Is the CCSD density matrix that of any state? HOO⁺ with O1–O2 at 1.7 Å, (8e, 7o)

The model geometry is Cs, with these bond lengths in Å: O1–O2 1.18; O2–H 1.03. Angle: H–O2–O1 112°. From there O1–O2 is set to 1.7 Å, the pieces moving rigidly. H is the Coulomb Hamiltonian of 8 electrons in the 7 natural orbitals of a ¹A′ CASSCF/cc-pVDZ solution, with 4 inner orbitals (4 a′) kept full. This finite model is defined by its integrals in double precision, and its lower bounds say nothing about the continuum.

Orbitals (Cs labels; main atomic weights):
1 (a′): O1 2s
2 (a′): σ(O2–H); O2 2p 67%, H 1s 24%
3 (a′): σ(O1–O2); O2 2p 58%, O1 2p 39%
4 (a″): π(O1–O2); O2 2p 56%, O1 2p 44%
5 (a″): π*(O1–O2); O1 2p 56%, O2 2p 43%
6 (a′): σ*(O1–O2); O1 2p 59%, O2 2p 35%
7 (a′): σ*(O2–H); H 1s 64%, O2 2p 17%, non-valence 12%

The determinant Φ with occupations |2222000⟩ lies at −149.5103 hartree. E is H's lowest singlet eigenvalue, in millihartree (mEh) from there, and −E will be called the correlation energy. Which positivity conditions do the CCSD moments break, and does that take the CCSD energy below E?

Energy bounds are rounded outwards (lower ones down, upper ones up), and the Hartree–Fock, MP2, CCSD and CCSD(T) energies towards E. The bounds' gaps, and the percentages that follow, come from the printed numbers.

⟨H⟩ is linear in the one- and two-electron density matrices (the moments), so its minimum under conditions that every state obeys is a lower bound, here certified in interval arithmetic. The minimizing moments are called the optimum. With annihilators a, occupations n = a†a and their total N, ⟨B†B⟩ ≥ 0 for any linear combination B of monomials aa (D), a†a† (Q) or a†a (G). For aaa (T1) or a†aa (T2), the three-electron terms cancel in ⟨B†B + BB†⟩ ≥ 0. The moments are spin-invariant, and obey the sum rules ⟨X(N − 8)⟩ = ⟨XS_z⟩ = 0 for X = 1 or a†a.

Full CI (260 ¹A′ functions) gives a state Ψ with the leading weights |2222000⟩ 0.681, |2220200⟩ 0.185, |2211110⟩ 0.048, |2202020⟩ 0.039, |2200220⟩ 0.025, |2022002⟩ 0.0064. Ψ proves E ≤ −323.42 and is numerically exact, so a lower bound's gap to that is its own slack. MP2, CCSD (iterated from the CISD amplitudes) and CCSD(T) are floating-point values for the same H, on the restricted Hartree–Fock solution that Φ relaxes to. Its HOMO–LUMO gap is 0.57 hartree. In mEh from Φ, it lies at −68.68, MP2 at −140.91, CCSD at −305.24 and CCSD(T) at −430.67. Counted from Hartree–Fock, as is usual, the correlation energy would be only 254.74 mEh, and the shares of −E below would be 1.3 times as large.

The CCSD moments are symmetrized matrix elements between its left (Λ) and right states. They obey the sum rules and give its energy, but since the two states differ, squares need not be positive. Like the optima, they are uncertified. In this selection, n with no arrow counts both spins, and S is an orbital's spin.
rounded mean of | Ψ | CCSD | DQG+T1+T2 | DQG
n₁ | 1.994 | 1.996 | 1.994 | 1.989
n₂ | 1.973 | 1.975 | 1.973 | 1.968
n₃ | 1.814 | 1.838 | 1.795 | 1.797
n₄ | 1.518 | 1.865 | 1.543 | 1.564
n₅ | 0.485 | 0.138 | 0.460 | 0.444
n₆ | 0.189 | 0.162 | 0.209 | 0.207
n₇ | 0.026 | 0.025 | 0.027 | 0.031
a†₅↑a†₅↓a₄↓a₄↑ | −0.392 | −0.245 | −0.374 | −0.382
a†₆↑a†₆↓a₃↓a₃↑ | −0.234 | −0.195 | −0.237 | −0.248
a†₇↑a†₇↓a₂↓a₂↑ | −0.097 | −0.096 | −0.098 | −0.109
S₅·S₆ | −0.036 | −0.074 | −0.038 | −0.035
S₃·S₄ | −0.036 | −0.074 | −0.038 | −0.036

An eigenvalue is the least value of a condition's mean square over B with coefficients of norm 1. For the CCSD moments:
condition | eigenvalue | its operator B
D | −0.053 | 0.87 a₅↓a₅↑ + 0.31 a₅↓a₄↑ − 0.31 a₅↑a₄↓ + 0.14 a₄↓a₄↑ − 0.12 a₆↓a₃↑ + …
Q | −0.054 | 0.86 a†₄↑a†₄↓ − 0.32 a†₄↑a†₅↓ + 0.32 a†₄↓a†₅↑ + 0.14 a†₅↑a†₅↓ + 0.10 a†₃↑a†₆↓ + …
G | −0.11 | 0.54 a†₄↑a₅↑ + 0.54 a†₄↓a₅↓ + 0.38 a†₃↑a₆↑ + 0.38 a†₃↓a₆↓ + 0.18 n₅↑ + …
T1 | −0.090 | 0.62 a₅↓a₅↑a₃↑ − 0.58 a₆↑a₅↑a₄↓ + 0.41 a₆↑a₅↓a₄↑ − 0.17 a₆↑a₄↓a₄↑ + 0.16 a₆↓a₅↑a₄↑ + …
T2 | −0.17 | 0.41 a†₃↓a₆↓a₄↑ + 0.37 a†₄↓a₅↓a₄↑ + 0.37 n₅↑a₄↑ + 0.32 n₅↓a₄↑ + 0.31 a†₃↑a₆↑a₄↑ + …

CCSD violates D, for example on orbitals 4 [π(O1–O2)] and 5 [π*(O1–O2)]. Take B₁ = a₄↓a₄↑ and B₂ = a₅↓a₅↑.
rounded mean of | Ψ | CCSD
B₁†B₁ = n₄↑n₄↓ | 0.733 | 0.894
B₂†B₂ = n₅↑n₅↓ | 0.216 | 0.030
B₁†B₂ = a†₄↑a†₄↓a₅↓a₅↑ | −0.392 | −0.245
In the last column the cross term's size exceeds the Cauchy–Schwarz limit √(0.894×0.030) = 0.164. For B = B₁ + 3B₂, ⟨B†B⟩ = 0.894 + 9×0.030 − 6×0.245 = −0.306, against 0.325 in Ψ.

CCSD violates Q, for example on orbitals 4 [π(O1–O2)] and 5 [π*(O1–O2)]. Take B₁ = a†₅↑a†₅↓ and B₂ = a†₄↑a†₄↓.
rounded mean of | Ψ | CCSD
B₁†B₁ = (1−n₅↑)(1−n₅↓) = 1 − n₅↑ − n₅↓ + n₅↑n₅↓ | 0.732 | 0.892
B₂†B₂ = (1−n₄↑)(1−n₄↓) = 1 − n₄↑ − n₄↓ + n₄↑n₄↓ | 0.215 | 0.029
B₁†B₂ = a₅↓a₅↑a†₄↑a†₄↓ = a†₄↑a†₄↓a₅↓a₅↑ | −0.392 | −0.245
In the last column the cross term's size exceeds the Cauchy–Schwarz limit √(0.892×0.029) = 0.161. For B = B₁ + 3B₂, ⟨B†B⟩ = 0.892 + 9×0.029 − 6×0.245 = −0.317, against 0.315 in Ψ.

CCSD violates G, for example on orbitals 3 [σ(O1–O2)], 4 [π(O1–O2)], 5 [π*(O1–O2)] and 6 [σ*(O1–O2)]. Take B₁ = a†₃↑a₆↑ and B₂ = a†₄↑a₅↑.
rounded mean of | Ψ | CCSD
B₁†B₁ = (1−n₃↑)n₆↑ = n₆↑ − n₃↑n₆↑ | 0.081 | 0.062
B₂†B₂ = (1−n₄↑)n₅↑ = n₅↑ − n₄↑n₅↑ | 0.229 | 0.049
B₁†B₂ = a†₆↑a₃↑a†₄↑a₅↑ = −a†₄↑a†₆↑a₅↑a₃↑ | −0.074 | −0.088
In the last column the cross term's size exceeds the Cauchy–Schwarz limit √(0.062×0.049) = 0.055. For B = B₁ + B₂, ⟨B†B⟩ = 0.062 + 0.049 − 2×0.088 = −0.065, against 0.162 in Ψ.

CCSD violates T1, for example on orbitals 4 [π(O1–O2)], 5 [π*(O1–O2)] and 6 [σ*(O1–O2)]. Take B₁ = a₆↑a₄↓a₄↑ and B₂ = a₆↑a₅↑a₄↓ (braces are anticommutators).
rounded mean of | Ψ | CCSD
{B₁†, B₁} = n₄↑n₄↓n₆↑ + (1−n₄↑)(1−n₄↓)(1−n₆↑) = 1 − n₄↑ − n₄↓ − n₆↑ + n₄↑n₄↓ + n₄↑n₆↑ + n₄↓n₆↑ | 0.230 | 0.055
{B₂†, B₂} = n₄↓n₅↑n₆↑ + (1−n₄↓)(1−n₅↑)(1−n₆↑) | 0.001 | −0.011
{B₁†, B₂} = −[n₄↓n₆↑ − (1−n₄↓)(1−n₆↑)]a†₄↑a₅↑ = (1 − n₄↓ − n₆↑)a†₄↑a₅↑ | −0.006 | −0.055
The last column's −0.011 for B₂ is already impossible, and the cross term makes it worse. For B = B₁ + B₂, ⟨B†B + BB†⟩ = 0.055 − 0.011 − 2×0.055 = −0.066, against 0.219 in Ψ.

CCSD violates T2, for example on orbitals 3 [σ(O1–O2)], 4 [π(O1–O2)] and 5 [π*(O1–O2)]. Take B₁ = a†₄↓a₅↑a₃↑ and B₂ = a†₄↓a₄↑a₃↑.
rounded mean of | Ψ | CCSD
{B₁†, B₁} = n₃↑(1−n₄↓)n₅↑ + (1−n₃↑)n₄↓(1−n₅↑) = n₄↓ − n₃↑n₄↓ + n₃↑n₅↑ − n₄↓n₅↑ | 0.230 | 0.055
{B₂†, B₂} = n₃↑n₄↑(1−n₄↓) + (1−n₃↑)(1−n₄↑)n₄↓ | 0.002 | −0.010
{B₁†, B₂} = [n₃↑(1−n₄↓) − (1−n₃↑)n₄↓]a†₅↑a₄↑ = (n₃↑ − n₄↓)a†₅↑a₄↑ | −0.006 | −0.055
The last column's −0.010 for B₂ is already impossible, and the cross term makes it worse. For B = B₁ + B₂, ⟨B†B + BB†⟩ = 0.055 − 0.010 − 2×0.055 = −0.065, against 0.220 in Ψ.

The lower bounds L are:
conditions | L | gap over −E | seconds
DQ | −1430.59 | 342% | 0.05
DQG | −346.73 | 7.2% | 0.09
DQG+T1 | −336.83 | 4.1% | 0.2
DQG+T1+T2 | −327.69 | 1.3% | 1.3
Each comes with an identity ⟨H⟩ − L = a sum of squares, which holds for any moments that obey the sum rules. Split by condition, the certificates found give, in mEh:
certificate | moments | D | Q | G | T1 | T2 | rounding | ⟨H⟩ − L
DQ | Ψ | 286.00 | 821.16 | – | – | – | 0.01 | 1107.17
DQ | CCSD | 293.81 | 831.55 | – | – | – | −0.01 | 1125.35
DQG | Ψ | 1.63 | 3.71 | 17.96 | – | – | 0.01 | 23.31
DQG | CCSD | 0.77 | 5.54 | 35.19 | – | – | −0.01 | 41.49
DQG+T1 | Ψ | 0.04 | 1.84 | 7.81 | 3.70 | – | 0.02 | 13.41
DQG+T1 | CCSD | 0.02 | 5.12 | 26.04 | 0.41 | – | 0.00 | 31.59
DQG+T1+T2 | Ψ | 0.00 | 0.14 | 0.57 | 0.04 | 3.49 | 0.03 | 4.27
DQG+T1+T2 | CCSD | 0.01 | 1.32 | 3.10 | 0.21 | 17.81 | 0.00 | 22.45

CCSD is at least 18.18 mEh above E (about 5.6% of −E), although no state has its moments. DQG already shows that CCSD(T) is below E, and DQG+T1+T2 puts it at least 102.98 mEh below (about 32% of −E). MP2 is at least 182.51 mEh above E (about 56% of −E).